Bounds on the spin states of a ligand-bridged pair of spin-1 ions, with an extra electron

The cluster has five orbitals and seven electrons, with model parameters in eV:
- ions A and B: orbitals d₁ and d₂ at ε = −1; U = 3, J = 0.5
- ligand L: orbital p at ε = −3; U = 3
Each atom has Σ εᵢnᵢ + U Σ nᵢ↑nᵢ↓, plus Kanamori's (U − 5J/2)nᵢnⱼ − 2J Sᵢ·Sⱼ + J(c†ᵢ↑c†ᵢ↓cⱼ↓cⱼ↑ + h.c.) for each pair of its orbitals. The hopping −t Σσ (c†ᵢσ cⱼσ + h.c.) has t = 0.6 for A(d₁)–L(p) and B(d₁)–L(p).

E(S) is this finite model's lowest energy with total spin S. Which spin is lowest, and how much of the Hilbert space does a proof need?

Bounds are rounded outwards (lower ones down, upper ones up, after a tiny safety margin that can shift even round values). Unless stated otherwise, differences and percentages come from the printed numbers, and those marked ≤ are rounded up.

Write n(s) for an atom with n electrons and spin s. The atomic multiplets used below are
- A and B: 1(1/2) at −1; 2(1) at −0.5; 2(0) at 0.5 and 1.5; 3(1/2) at 3.5; 4(0) at 9
- L: 0(0) at 0; 1(1/2) at −3; 2(0) at −3

Sort the states of spin S into classes by the multiplet on each atom, merging classes that differ by a symmetry of the bond pattern. If a state's parts have lengths xₖ, then ⟨H⟩ ≥ Σ fₖxₖ² − 2Σ τₖₗxₖxₗ, where fₖ is class k's atomic energy and τₖₗ, for l < k, is the norm of the hopping between two classes. So this comparison matrix's lowest eigenvalue bounds E(S) from below. H also conserves the parity of the electron count in each of {A(d₁), L(p), B(d₁)}, A(d₂) and B(d₂), so each parity sector can have its own matrix, and E(S) is at least the least of their bounds. Numerically a lowest state lies in (even, odd, even) for S = 1/2 and (odd, odd, odd) for S = 3/2. There the matrix has eight classes for S = 1/2 and two classes for S = 3/2.

class | A L B | f | τ to earlier rows, S = 1/2 | τ to earlier rows, S = 3/2 | x² at the bound, S = 3/2 | true weight
1 | 3(1/2) 2(0) 2(1) | 0 | – | – | 0.960 | 0.960
2 | 3(1/2) 2(0) 2(0) | 1 | – | no such state | – | –
3 | 3(1/2) 2(0) 2(0) | 2 | – | no such state | – | –
4 | 3(1/2) 1(1/2) 3(1/2) | 4 | 0.600 to 1, 0.735 to 2, 0.600 to 3 | 0.849 to 1 | 0.040 | 0.040
5 | 4(0) 2(0) 1(1/2) | 5 | – | no such state | – | –
6 | 4(0) 1(1/2) 2(1) | 5.5 | 0.600 to 1, 0.735 to 5 | no such state | – | –
7 | 4(0) 1(1/2) 2(0) | 6.5 | 0.600 to 2, 0.424 to 5 | no such state | – | –
8 | 4(0) 0(0) 3(1/2) | 12.5 | 0.849 to 4, 0.735 to 6, 0.424 to 7 | no such state | – | –

With their entries unrounded, the matrices' lowest eigenvalues are at least −0.17127 and −0.17256. Next, keep all states below a cut in f. Alone they give an upper bound. Keeping their coupling to the rest, whose own block is replaced by floors from its comparison matrix, gives a lower bound. For S = 3/2 the cuts keep 4, 4, 10 and 10 of 10 states. The last row is a verified diagonalization, and the others took 0.07 s in all.

method | E(1/2) | E(3/2)
classes by charge alone | ≥ −0.3225 | ≥ −0.2329
classes by multiplet | ≥ −0.2254 | ≥ −0.2329
classes by multiplet and parity | ≥ −0.1713 | ≥ −0.1726
cut at 1 eV | [−0.172, 0.001] | [−0.173, 0.001]
cut at 3 eV | [−0.172, 0.001] | [−0.173, 0.001]
cut at 6 eV | [−0.1630, −0.1597] | [−0.1726, −0.1725]
cut at 10 eV | [−0.1629, −0.1597] | [−0.1726, −0.1725]
all states | [−0.16290, −0.16289] | [−0.17256, −0.17255]

For S = 3/2 the multiplet bound in the sector shown is tight to 10⁻⁶ eV before rounding. The ground state is a quartet, and the doublet is 9.65 to 9.67 meV higher. Given its upper bound, the rows down to classes by multiplet and parity already exclude the other spin shown.

With every hopping scaled, the bound by multiplet and parity and a numerical eigenvector give these brackets.

factor | E(1/2) | E(3/2) | width/|E(3/2)|
0.25 | [−0.00978, −0.00974] | [−0.01122, −0.01121] | ≤0.09%
0.5 | [−0.03985, −0.03935] | [−0.04451, −0.04450] | ≤0.03%
1.5 | [−0.426, −0.383] | [−0.37066, −0.37065] | ≤0.01%
2 | [−0.824, −0.713] | [−0.62298, −0.62297] | ≤0.01%